The ground-state spin of Mn₆ as a doubly bridged pair of triangles

All 6 sites are Mn²⁺ (s = 5/2). H = Σ J Sᵢ·Sⱼ over 8 bonds (model values, cm⁻¹):
J = 4 on 2–5, 3–4
J = 1 on 1–2, 1–3, 2–3, 4–5, 4–6, 5–6
Without diagonalizing, which total spin from 0 to 15 has the least energy E(S)? M is the total Sᶻ.

Bounds are rounded outwards (lower ones down, upper ones up). Differences and the percentage come from the printed bounds.

Lieb–Mattis fails on the loop 1–2–3–1, with its 3 antiferromagnetic bonds. A best collinear state turns 2, 4 down and frustrates 1–3, 5–6, for an energy −87.5 + 2×12.5 = −62.5 and |M| = 5. Others tie with it at |M| = 0.

S(A) sums the spins on the sites A, and a ⊗ b → c gives the sizes of two spins and of their sum. In a coupled state Sᵢ acts as gᵢS(A) (projection theorem), with g = 1 at first. Joining A to B adds the energy K times the product S(A)·S(B), where K = Σ J gᵢgⱼ over the bonds between them:
  Align S(1,4) to 5: g = 1/2.
  Align S(3,6) to 5: g = 1/2.
  S₂ with S₅, 5/2 ⊗ 5/2 → 0: product (0 − 8.75 − 8.75)/2 = −8.75, K = 4, energy −35.
  S(1,4) with S(3,6), 5 ⊗ 5 → 0: product (0 − 30 − 30)/2 = −30, K = 2×1×(1/2)×(1/2) + 4×(1/2)×(1/2) = 1.5, energy −45.
So min E ≤ −35 − 45 = −80, with S = 0. A matrix-product state certifies E(0) ≤ −85.525. Any sector with a lower bound above that is out.

Split H − 7.5M into solvable pieces, whose minima add up to a lower bound. M′ is a piece's own M:
  4 S₂·S₅ − 4M′ is least at 5/2 ⊗ 5/2 → 0: 4×(−8.75) − 4×0 = −35; likewise S₃·S₄
  0.5 S(1,2,3)² − 3.5M′ is least at spin 5/2: 0.5×8.75 − 3.5×(5/2) = −4.375; likewise S(4,5,6)²
The pieces' fields total 3.5 on 1, 6; 4 + 3.5 = 7.5 on 2, 3, 4, 5. The field missing on single spins costs at most 2×4×(5/2) = 20. Subtract the squares' s(s+1) terms, 26.25. The sum is −2×35 − 2×4.375 − 20 − 26.25 = −125, so at M = S, E(S) ≥ −125 + 7.5S. That reaches −85.525 at S ≈ 5.26, and excludes S ≥ 6.

A moment bound minimizes ⟨H⟩ requiring only ⟨O†O⟩ ≥ 0 for spin polynomials O of a given degree (at degree 3, scalars and vectors on connected sites), and that S² acts as S(S+1) in the moments used. Optimality adds two facts about a sector's lowest state: ⟨[H, Sᵢ·Sⱼ×Sₖ]⟩ = 0, and ⟨[O, [H, O]]⟩ ≥ 0 for O = Σ c Sᵢ·Sⱼ. Certified bounds on E(S) (costs are for S = 0), with a dash where one wasn't run:
S | multiplets | degree 1 (6 moments, <0.1 s) ≥ | degree 2 (45, <0.1 s) ≥ | + optimality (45, <0.1 s) ≥ | + degree 3 (157, 0.4 s) ≥ | trial ≤
0 | 111 | −96.251 | −86.565 | −86.292 | −85.554 | −85.525
1 | 315 | −95.751 | −86.103 | −85.858 | −85.123 | −85.040
2 | 475 | −94.751 | −85.167 | – | – | –
3 | 575 | −93.251 | −83.748 | – | – | –
4 | 609 | −91.251 | −81.830 | – | – | –
5 | 581 | −88.751 | −79.374 | – | – | –
The spins not listed are already excluded.

Degree 1 removes none; degree 2 removes S = 2 to 5; optimality removes none; degree 3 removes S = 1. E(0) is enclosed to 0.029 cm⁻¹ (0.034% of 85.525). So the ground state has S = 0. The lowest level of another spin lies between −85.167 + 85.525 = 0.358 and −85.04 + 85.554 = 0.514 cm⁻¹ higher.

Uncertified, symmetrized ⟨Sᵢ·Sⱼ⟩ at S = 0 in the last relaxation (trial state in brackets), for one bond of each symmetry class: −4.17 (−4.19) on 1–2, −1.48 (−1.44) on 2–3, −8.24 (−8.23) on 2–5.